# Decoupling the two spins with squares of Cholesky vectors: one O–H σ bond and two lone pairs of glycolic acid

Glycolic acid (C₂H₄O₃, SMILES OCC(=O)O, with its heavy atoms numbered from the left). Bond lengths in Å: O1–H6 0.97. We keep 6 electrons in 4 localized RHF/6-31G orbitals, and freeze the other 34. Filled in the mean field: 1 = σ(O1–H6), 2 = sp(O1), 3 = p(O1). Empty: 4 = σ*(O1–H6). The exchange integrals (pq|pq) listed below are rounded up, to keep the repulsion positive.

H = Σ h_pq E_pq + ½ Σ (pq|rs) (E_pq E_rs − δ_qr E_ps), where E_pq = a†_p↑ a_q↑ + a†_p↓ a_q↓. It is defined by these rounded integrals, in millihartree, with h_pq = h_qp and (pq|rs) = (qp|rs) = (rs|pq). Any others are zero.
h11 = −4200, h22 = −4105, h33 = −3842, h44 = −2736, h12 = −317, h14 = −702, h24 = −38
(11|11) = 842, (11|22) = 587, (11|33) = 648, (11|44) = 708, (22|22) = 889, (22|33) = 711, (22|44) = 518, (33|33) = 764, (33|44) = 545, (44|44) = 678
(12|12) = 33, (13|13) = 61, (14|14) = 181, (23|23) = 93, (24|24) = 37, (34|34) = 24
(11|12) = 32, (11|14) = 93, (11|24) = 49, (22|12) = 27, (22|14) = 166, (22|24) = −24, (33|12) = 31, (33|14) = 166, (33|24) = 2, (44|12) = 14, (44|14) = 9, (44|24) = 43
(12|14) = 24, (12|24) = 25, (13|23) = 42, (13|34) = 30, (14|24) = −12, (23|34) = 17

Proved bounds are rounded outwards, and the gaps between them come from the printed numbers. Means, estimates and other approximate numbers below are rounded one at a time, so a list of them can miss its exact total in the last digit, and one that shows as zero may just be small. The bounds and gains that are used to compare choices come from unrounded coefficients, so a proof with rounded ones can differ from them. Choices that are combined are tuned again together, so their gains do not simply add.

The aim is to bound the lowest energy E of 6 electrons from below. Every level has a state with three electrons of each spin. One spin then has 4 states, against 16 for both together. So the plan is to pay for the repulsion between opposite spins with squares, and to solve what is left for each spin exactly.

## A trial state

H is small enough to diagonalize numerically, so we use the ground state and its energy to choose a short trial state, allowing up to seven configurations and 26 determinants in all. For an upper bound, mix these configurations, where |↑↓22⟩ means a†_1↑ a†_2↓ a†_3↑ a†_3↓ a†_4↑ a†_4↓ acting on the vacuum, and so on:
φ1 = |2220⟩
φ2 = |0222⟩
φ3 = |↑↓22⟩ − |↓↑22⟩
φ4 = |2022⟩
The determinant |2220⟩ has the energy −2·4200 − 2·4105 − 2·3842 + 842 + 889 + 764 + 4·587 + 4·648 + 4·711 − 2·33 − 2·61 − 2·93 = −14389. By the Slater–Condon rules, the lower triangle of ⟨φi|H + 14389|φj⟩ is
φ1: 0
φ2: 181, 2142
φ3: 24, −460, 3840
φ4: 37, 33, −450, 2189
Take ψ = 50 φ1 − 4 φ2 − φ3 − φ4. Then ⟨ψ|H + 14389|ψ⟩ = −42515 and ⟨ψ|ψ⟩ = 2519, so E ≤ −14389 − 42515/2519 ≤ −14405.8.

## The repulsion between the spins

For one spin, let δn1 be the occupation of orbital 1 less its value in φ1, let T12 = a†_1 a_2 + a†_2 a_1, and so on, and let X_pq be δn_p for p = q and T_pq for p < q. Then
H = −6387 + H↑ + H↓ + C, with C = Σ (pq|rs) X_pq↑ X_rs↓.
Here H↑ has all the terms that act only on up electrons, along with the mean field of the down electrons in φ1, and likewise H↓. Eliminate δn4, since the δn add up to zero, and factorize C by Cholesky's method, each time taking the largest remaining diagonal element among the T that excite φ1. With the vectors rounded, and their weights lowered to keep the rest positive,
C = 180 L1↑ L1↓ + 35 L2↑ L2↓ + 23 L3↑ L3↓ + C′
L1 = T14 + 0.46 δn1 + 0.87 δn2 + 0.87 δn3 + 0.13 T12 − 0.07 T24
L2 = T24 + 0.33 δn1 − 1.55 δn2 − 0.83 δn3 + 0.74 T12 + 0.02 T14
L3 = T34 + 1.25 T13 + 0.71 T23
Exact elimination shows that the matrix of C′ is positive too, so C′ is a sum of more such terms.

## The plain squares

The square (L↑ + L↓)² shows that L↑ L↓ ≥ −½ L↑² − ½ L↓². Using this for every term cancels the repulsion within each spin too, and leaves each spin the one-electron operator
F = −4122 − 604.5 δn1 − 257 δn2 − 67 δn3 + 346 δn4 − 181.5 T12 + 69.5 T14 − 14 T24
Its lowest eigenvalue, rounded down and checked in exact arithmetic, gives Onsager's bound, E ≥ −6387 − 2·4128.4 = −14643.8, which is about 238.0 below the upper bound. In φ1, each T_ia from a filled to an empty orbital has ⟨T_ia²⟩ = 1, so these squares have the mean Σ (ia|ia) = 181 + 37 + 24 = 242.

## Squares that nearly vanish

Let A be the anti-Hermitian partner of L, with a†_i a_a − a†_a a_i in place of each such T_ia, and no other terms. Then L + A annihilates φ1. For any w > 0 and any y,
w |L↑ + y A↑ + L↓/4w|² = ½ L↑ L↓ + w |L↑ + y A↑|² + L↓²/16w,
where |B|² = B†B, and the same square with the spins exchanged pays for the other half. The plain square has w = ¼ and y = 0. With y near 1, a larger w lowers φ1 less, but lowers the state that L excites more. Suppose that L has the weight K, and that the state excited by its first T lies Δ above φ1 in F. If nothing else mattered, the best values would be w = √(Δ² + K²)/4K and y = Δ/√(Δ² + K²), and would raise the bound by K + Δ − √(Δ² + K²).

That estimate takes each vector alone, and ignores all other states and terms. The last column is what each really adds to those above it, with every w and y tuned (computed, not proved).

| vector | K | Δ | estimated w | estimated gain | computed gain |
| --- | --- | --- | --- | --- | --- |
| L1 | 180 | 950.5 | 1.3 | 163.1 | 150.2 |
| L2 | 35 | 603 | 4.3 | 34.0 | 44.4 |
| L3 | 23 | 413 | 4.5 | 22.4 | 24.5 |

Treat L1, L2 and L3, and keep the plain squares for the rest. Each spin is then left with the matrix F − Σ K (w |L + y A|² + L²/16w − ½ L²). Rounding can spoil the best w and y, so for a proof we tune them three times, with different safety margins, and keep the best rounded set.
Tuning gives (w, y) = (0.92, 1) for L1, (w, y) = (0.99, 1.15) for L2 and (w, y) = (1.81, 1.06) for L3. With one spin's occupations written in a row, the diagonal elements of its matrix are then about
1110: −4019, 1101: −4019, 1011: −3807, 0111: −3837
Its lowest eigenvector has a weight of about 1.00 on the mean field, and its lowest eigenvalue is at least −4018.9. So E ≥ −6387 − 2·4018.9 = −14424.8.

The lower bound is at most 19.0 below the upper bound. Evaluating each nonnegative part in ψ shows where that slack lies.

| part | slack |
| --- | --- |
| the squares for L1 | 5.0 |
| the squares for L2 | 5.7 |
| the squares for L3 | 2.5 |
| the plain squares for the rest of C | 4.2 |
| each spin's matrix, above its lowest eigenvalue | 1.5 |
| rounding of the total and of the rows above | 0.1 |

## Recentring

Each spin can now move away from the mean field without paying for the repulsion between the two spins' displacements. To make it pay, measure each X from a new centre x. Then
C = Σ (pq|rs) [(X↑ − x)_pq (X↓ − x)_rs + x_pq (X↑ + X↓ − x)_rs].
Treat the first term as before, with the same A, and give each spin its own linear term and half of the constant. The best centres are the means of the X in the lowest state, or mixture of states, that results.

In the present eigenvector, the largest means are about −0.10 for T14 and 0.07 for T24. A numerical search leads to the centres −0.01 for δn1, −0.01 for δn2, 0.02 for δn4, 0.02 for T12, −0.01 for T14 and 0.01 for T24.
Tuning gives (w, y) = (1, 0.97) for L1, (w, y) = (0.92, 0.98) for L2 and (w, y) = (1.9, 1) for L3. With one spin's occupations written in a row, the diagonal elements of its matrix are then about
1110: −4017, 1101: −4014, 1011: −3758, 0111: −3872
Its lowest eigenvector has a weight of about 1.00 on the mean field, and its lowest eigenvalue is at least −4017.4. So E ≥ −6387 − 2·4017.4 = −14421.8.

The lower bound is at most 16.0 below the upper bound. Evaluating each nonnegative part in ψ shows where that slack lies.

| part | slack |
| --- | --- |
| the squares for L1 | 4.1 |
| the squares for L2 | 4.6 |
| the squares for L3 | 2.2 |
| the plain squares for the rest of C | 4.2 |
| each spin's matrix, above its lowest eigenvalue | 0.9 |

## Result

So −14421.8 ≤ E ≤ −14405.8 is proved for this Hamiltonian. The window is 16.0 millihartree wide, against the 16.8 by which the upper bound lies below the mean-field determinant. Diagonalizing in floating point gives E ≈ −14406.4, which isn't part of the proof.

# The same method for one As–O π bond and one lone pair of the molecule O=[As]O

The molecule AsHO₂ (SMILES O=[As]O, with its heavy atoms numbered from the left). Bond lengths in Å: O1–As 1.57. We keep 4 electrons in 4 localized RHF/def2-SVP orbitals, and freeze the other 46. Filled in the mean field: 1 = sp(As), 2 = π(O1–As). Empty: 3 = π*(O1–As), 4 = outer π(O1–As). Outer orbitals lie beyond the valence shells. The exchange integrals (pq|pq) listed below are rounded up, to keep the repulsion positive.

H = Σ h_pq E_pq + ½ Σ (pq|rs) (E_pq E_rs − δ_qr E_ps), where E_pq = a†_p↑ a_q↑ + a†_p↓ a_q↓. It is defined by these rounded integrals, in millihartree, with h_pq = h_qp and (pq|rs) = (qp|rs) = (rs|pq). Any others are zero.
h11 = −1669, h22 = −1612, h33 = −1271, h44 = −532, h23 = −57, h24 = 105, h34 = −8
(11|11) = 502, (11|22) = 278, (11|33) = 360, (11|44) = 321, (22|22) = 580, (22|33) = 390, (22|44) = 492, (33|33) = 377, (33|44) = 378, (44|44) = 457
(12|12) = 14, (13|13) = 62, (14|14) = 27, (23|23) = 108, (24|24) = 91, (34|34) = 78
(11|23) = −55, (11|24) = −12, (11|34) = 50, (22|23) = 140, (22|24) = −92, (22|34) = −124, (33|23) = 16, (33|24) = −44, (33|34) = −26, (44|23) = 90, (44|24) = −80, (44|34) = −83
(12|13) = −27, (12|14) = −11, (13|14) = 31, (23|24) = −69, (23|34) = −74, (24|34) = 48

The aim is to bound the lowest energy E of 4 electrons from below. Every level has a state with two electrons of each spin. One spin then has 6 states, against 36 for both together.

## A trial state

H is small enough to diagonalize numerically, so we use the ground state and its energy to choose a short trial state, allowing up to seven configurations and 26 determinants in all. For an upper bound, mix these configurations, where |20↑↓⟩ means a†_1↑ a†_1↓ a†_3↑ a†_4↓ acting on the vacuum, and so on:
φ1 = |2200⟩
φ2 = |2020⟩
φ3 = |20↑↓⟩ − |20↓↑⟩
φ4 = |0220⟩
φ5 = |2002⟩
φ6 = |02↑↓⟩ − |02↓↑⟩
φ7 = |2↑↓0⟩ − |2↓↑0⟩
The determinant |2200⟩ has the energy −2·1669 − 2·1612 + 502 + 580 + 4·278 − 2·14 = −4396. By the Slater–Condon rules, the lower triangle of ⟨φi|H + 4396|φj⟩ is
φ1: 0
φ2: 108, 711
φ3: −138, 70, 2972
φ4: 62, 14, 0, 931
φ5: 91, 78, −44, 0, 2183
φ6: 62, 0, 28, −426, 0, 3940
φ7: 0, −248, −52, 54, 96, 22, 750
Take ψ = 100 φ1 − 16 φ2 + 5 φ3 − 7 φ4 − 3 φ5 − 2 φ6 − 4 φ7. Then ⟨ψ|H + 4396|ψ⟩ = −336186 and ⟨ψ|ψ⟩ = 10404, so E ≤ −4396 − 336186/10404 ≤ −4428.3.

## The repulsion between the spins

For one spin, let δn1 be the occupation of orbital 1 less its value in φ1, let T12 = a†_1 a_2 + a†_2 a_1, and so on, and let X_pq be δn_p for p = q and T_pq for p < q. Then
H = −1638 + H↑ + H↓ + C, with C = Σ (pq|rs) X_pq↑ X_rs↓.
Eliminate δn4, since the δn add up to zero, and factorize C by Cholesky's method, each time taking the largest remaining diagonal element among the T that excite φ1. With the vectors rounded, and their weights lowered to keep the rest positive,
C = 107 L1↑ L1↓ + 61 L2↑ L2↓ + 46 L3↑ L3↓ + 11 L4↑ L4↓ + C′
L1 = T23 − 1.34 δn1 + 0.46 δn2 − 0.69 δn3 − 0.64 T24 − 0.69 T34
L2 = T13 − 0.44 T12 + 0.5 T14
L3 = T24 − 0.5 δn1 + 0.41 δn2 − 0.24 δn3 − 0.01 T23 + 0.02 T34
L4 = T14 + 0.21 T12 + 0.04 T13
Exact elimination shows that the matrix of C′ is positive too, so C′ is a sum of more such terms.

## The plain squares

The square (L↑ + L↓)² shows that L↑ L↓ ≥ −½ L↑² − ½ L↓². Using this for every term cancels the repulsion within each spin too, and leaves each spin the one-electron operator
F = −1523 − 411.5 δn1 − 292.5 δn2 − 83.5 δn3 + 767.5 δn4 + 24.5 T23 + 25.5 T24 − 82.5 T34
Its lowest eigenvalue, rounded down and checked in exact arithmetic, gives Onsager's bound, E ≥ −1638 − 2·1527.1 = −4692.2, which is about 263.9 below the upper bound. In φ1, each T_ia from a filled to an empty orbital has ⟨T_ia²⟩ = 1, so these squares have the mean Σ (ia|ia) = 62 + 27 + 108 + 91 = 288.

## Squares that nearly vanish

The last column is what each really adds to those above it, with every w and y tuned (computed, not proved).

| vector | K | Δ | estimated w | estimated gain | computed gain |
| --- | --- | --- | --- | --- | --- |
| L1 | 107 | 209 | 0.5 | 81.2 | 115.7 |
| L2 | 61 | 328 | 1.4 | 55.4 | 43.1 |
| L3 | 46 | 1060 | 5.8 | 45.0 | 26.3 |
| L4 | 11 | 1179 | 26.8 | 10.9 | 10.1 |

Treat L1, L2, L3 and L4, and keep the plain squares for the rest.
Tuning gives (w, y) = (0.32, 0.86) for L1, (w, y) = (1.27, 0.78) for L2, (w, y) = (0.67, 1) for L3 and (w, y) = (2.3, 1.01) for L4. With one spin's occupations written in a row, the diagonal elements of its matrix are then about
1100: −1424, 1010: −1407, 0110: −1394, 1001: −593, 0101: −481, 0011: −731
Its lowest eigenvector has a weight of about 0.80 on the mean field, and its lowest eigenvalue is at least −1429.7. So E ≥ −1638 − 2·1429.7 = −4497.4.

The lower bound is at most 69.1 below the upper bound.

| part | slack |
| --- | --- |
| the squares for L1 | 27.2 |
| the squares for L2 | 9.7 |
| the squares for L3 | 8.2 |
| the squares for L4 | 0.8 |
| the plain squares for the rest of C | 5.9 |
| each spin's matrix, above its lowest eigenvalue | 17.3 |

## Recentring

Each spin can now move away from the mean field without paying for the repulsion between the two spins' displacements. To make it pay, measure each X from a new centre x.

In the present eigenvector, the largest means are about −0.20 for δn2, 0.20 for δn3 and −0.80 for T23. A numerical search leads to the centres −0.01 for δn1, −0.11 for δn2, 0.12 for δn3, 0.05 for T23, −0.01 for T24 and 0.01 for T34.
Tuning gives (w, y) = (0.4, 0.82) for L1, (w, y) = (0.93, 0.99) for L2, (w, y) = (1.21, 1) for L3 and (w, y) = (2.8, 1) for L4. With one spin's occupations written in a row, the diagonal elements of its matrix are then about
1100: −1416, 1010: −1411, 0110: −1388, 1001: −686, 0101: −537, 0011: −853
Its lowest eigenvector has a weight of about 1.00 on the mean field, and its lowest eigenvalue is at least −1415.6. So E ≥ −1638 − 2·1415.6 = −4469.2.

The lower bound is at most 40.9 below the upper bound.

| part | slack |
| --- | --- |
| the squares for L1 | 18.1 |
| the squares for L2 | 3.6 |
| the squares for L3 | 6.3 |
| the squares for L4 | 0.7 |
| the plain squares for the rest of C | 6.2 |
| each spin's matrix, above its lowest eigenvalue | 6.1 |
| rounding of the total and of the rows above | −0.1 |

## Result

So −4469.2 ≤ E ≤ −4428.3 is proved for this Hamiltonian. The window is 40.9 millihartree wide, against the 32.3 by which the upper bound lies below the mean-field determinant. Diagonalizing in floating point gives E ≈ −4429.3, which isn't part of the proof.

# The same method for 6 electrons in 5 orbitals of Ti(O)H₂

Ti(O)H₂, trigonal planar at the metal. It lies in the yz plane. Bond lengths in Å: Ti–O 1.62. We keep 6 electrons in 5 localized RHF/def2-SVP orbitals, and freeze the other 26. Filled in the mean field: 1 = s(O), 2 = πx(Ti–O), 3 = πy(Ti–O). Empty: 4 = sd(Ti), 5 = πx*(Ti–O). The exchange integrals (pq|pq) listed below are rounded up, to keep the repulsion positive.

H = Σ h_pq E_pq + ½ Σ (pq|rs) (E_pq E_rs − δ_qr E_ps), where E_pq = a†_p↑ a_q↑ + a†_p↓ a_q↓. It is defined by these rounded integrals, in millihartree, with h_pq = h_qp and (pq|rs) = (qp|rs) = (rs|pq). Any others are zero.
h11 = −4170, h22 = −3401, h33 = −3449, h44 = −1693, h55 = −2158, h14 = 122, h25 = 633
(11|11) = 830, (11|22) = 629, (11|33) = 645, (11|44) = 253, (11|55) = 377, (22|22) = 617, (22|33) = 571, (22|44) = 314, (22|55) = 430, (33|33) = 638, (33|44) = 297, (33|55) = 400, (44|44) = 465, (44|55) = 473, (55|55) = 578
(12|12) = 99, (13|13) = 104, (14|14) = 4, (15|15) = 29, (23|23) = 28, (24|24) = 8, (25|25) = 112, (34|34) = 3, (35|35) = 8, (45|45) = 19
(11|14) = −37, (11|25) = −176, (22|14) = −20, (22|25) = −120, (33|14) = −24, (33|25) = −112, (44|14) = 6, (44|25) = 81, (55|14) = −1, (55|25) = 60
(12|15) = −52, (12|24) = 3, (12|45) = 6, (13|34) = −5, (14|25) = 15, (15|45) = −4, (23|35) = −10, (24|45) = 8

The aim is to bound the lowest energy E of 6 electrons from below. Every level has a state with three electrons of each spin. One spin then has 10 states, against 100 for both together.

## A trial state

H is small enough to diagonalize numerically, so we use the ground state and its energy to choose a short trial state, allowing up to seven configurations and 26 determinants in all. For an upper bound, mix these configurations, where |2↑20↓⟩ means a†_1↑ a†_1↓ a†_2↑ a†_3↑ a†_3↓ a†_5↓ acting on the vacuum, and so on:
φ1 = |22200⟩
φ2 = |20202⟩
φ3 = |2↑20↓⟩ − |2↓20↑⟩
φ4 = |↑↑2↓↓⟩ − |↑↓2↓↑⟩ − |↓↑2↑↓⟩ + |↓↓2↑↑⟩
The determinant |22200⟩ has the energy −2·4170 − 2·3401 − 2·3449 + 830 + 617 + 638 + 4·629 + 4·645 + 4·571 − 2·99 − 2·104 − 2·28 = −13037. By the Slater–Condon rules, the lower triangle of ⟨φi|H + 13037|φj⟩ is
φ1: 0
φ2: 112, 935
φ3: −2, 358, 824
φ4: −60, −48, −86, 6210
Take ψ = 100 φ1 − 14 φ2 + 6 φ3 + φ4. Then ⟨ψ|H + 13037|ψ⟩ = −168698 and ⟨ψ|ψ⟩ = 10272, so E ≤ −13037 − 168698/10272 ≤ −13053.4.

## The repulsion between the spins

For one spin, let δn1 be the occupation of orbital 1 less its value in φ1, let T12 = a†_1 a_2 + a†_2 a_1, and so on, and let X_pq be δn_p for p = q and T_pq for p < q. Then
H = −5775 + H↑ + H↓ + C, with C = Σ (pq|rs) X_pq↑ X_rs↓.
Eliminate δn5, since the δn add up to zero, and factorize C by Cholesky's method, each time taking the largest remaining diagonal element among the T that excite φ1. With the vectors rounded, and their weights lowered to keep the rest positive,
C = 111 L1↑ L1↓ + 28 L2↑ L2↓ + 7 L3↑ L3↓ + 7 L4↑ L4↓ + 2 L5↑ L5↓ + 2 L6↑ L6↓ + C′
L1 = T25 − 2.11 δn1 − 1.61 δn2 − 1.54 δn3 + 0.19 δn4 + 0.13 T14
L2 = T15 − 1.79 T12 − 0.14 T45
L3 = T24 + 0.38 T12 + T45
L4 = T35 − 1.25 T23
L5 = T34 − 1.67 T13
L6 = T14 − 2.61 δn1 + 1.99 δn2 − 0.37 δn3 + 2 δn4 + 0.27 T25
Exact elimination shows that the matrix of C′ is positive too, so C′ is a sum of more such terms.

## The plain squares

The square (L↑ + L↓)² shows that L↑ L↓ ≥ −½ L↑² − ½ L↓². Using this for every term cancels the repulsion within each spin too, and leaves each spin the one-electron operator
F = −3713 − 495 δn1 − 199 δn2 − 131.5 δn3 − 214.5 δn4 − 117 δn5 − 21.5 T14 − 126 T25
Its lowest eigenvalue, rounded down and checked in exact arithmetic, gives Onsager's bound, E ≥ −5775 − 2·3887.6 = −13550.2, which is about 496.8 below the upper bound. In φ1, each T_ia from a filled to an empty orbital has ⟨T_ia²⟩ = 1, so these squares have the mean Σ (ia|ia) = 4 + 29 + 8 + 112 + 3 + 8 = 164.

## Squares that nearly vanish

The last column is what each really adds to those above it, with every w and y tuned (computed, not proved).

| vector | K | Δ | estimated w | estimated gain | computed gain |
| --- | --- | --- | --- | --- | --- |
| L1 | 111 | 82 | 0.3 | 55.0 | 49.3 |
| L2 | 28 | 378 | 3.4 | 27.0 | 92.0 |
| L3 | 7 | −15.5 | no room | no room | 0.0 |
| L4 | 7 | 14.5 | 0.6 | 5.4 | 0.1 |
| L5 | 2 | −83 | no room | no room | 1.1 |
| L6 | 2 | 280.5 | 35.1 | 2.0 | 0.8 |

Treat L1 and L2, and keep the plain squares for the rest.
Tuning gives (w, y) = (0.26, 0.79) for L1 and (w, y) = (0.88, 2.56) for L2. With one spin's occupations written in a row, the lowest diagonal elements of its matrix are then about
11100: −3733, 11010: −3817, 10110: −3817, 11001: −3698, 10101: −3735, 10011: −3819, 01011: −3760, 00111: −3716
Its lowest eigenvector has a weight of about 0.00 on the mean field, and its lowest eigenvalue is at least −3818.9. So E ≥ −5775 − 2·3818.9 = −13412.8.

The lower bound is at most 359.4 below the upper bound.

| part | slack |
| --- | --- |
| the squares for L1 | 47.7 |
| the squares for L2 | 111.8 |
| the plain squares for the rest of C | 27.8 |
| each spin's matrix, above its lowest eigenvalue | 172.0 |
| rounding of the total and of the rows above | 0.1 |

## Recentring

Each spin can now move away from the mean field without paying for the repulsion between the two spins' displacements. To make it pay, measure each X from a new centre x.

In the present eigenvector, the largest means are about −0.88 for δn2, −1.00 for δn3 and 1.00 for δn4. With every vector treated, and the centres tuned to suit, going back to the plain square would lose about 3.8 for L3, 3.9 for L4, 1.1 for L5 and 1.8 for L6 (computed, not proved). So treat L3 and L4 too. For that choice, a numerical search leads to the centres −0.07 for δn2, −0.07 for δn3, 0.07 for δn4, 0.07 for δn5 and 0.04 for T14.
Tuning gives (w, y) = (0.34, 0.86) for L1, (w, y) = (0.6, 0.96) for L2, (w, y) = (0.56, 0.86) for L3 and (w, y) = (0.59, 0.86) for L4. With one spin's occupations written in a row, the lowest diagonal elements of its matrix are then about
11100: −3669, 11010: −3648, 10110: −3652, 11001: −3618, 10101: −3666, 10011: −3669, 01011: −3303, 00111: −3323
Its lowest eigenvector has a weight of about 0.99 on the mean field, and its lowest eigenvalue is at least −3669.9. So E ≥ −5775 − 2·3669.9 = −13114.8.

The lower bound is at most 61.4 below the upper bound.

| part | slack |
| --- | --- |
| the squares for L1 | 31.8 |
| the squares for L2 | 9.9 |
| the squares for L3 | 2.2 |
| the squares for L4 | 2.3 |
| the plain squares for the rest of C | 14.3 |
| each spin's matrix, above its lowest eigenvalue | 0.9 |

## Result

So −13114.8 ≤ E ≤ −13053.4 is proved for this Hamiltonian. The window is 61.4 millihartree wide, against the 16.4 by which the upper bound lies below the mean-field determinant. Diagonalizing in floating point gives E ≈ −13053.9, which isn't part of the proof.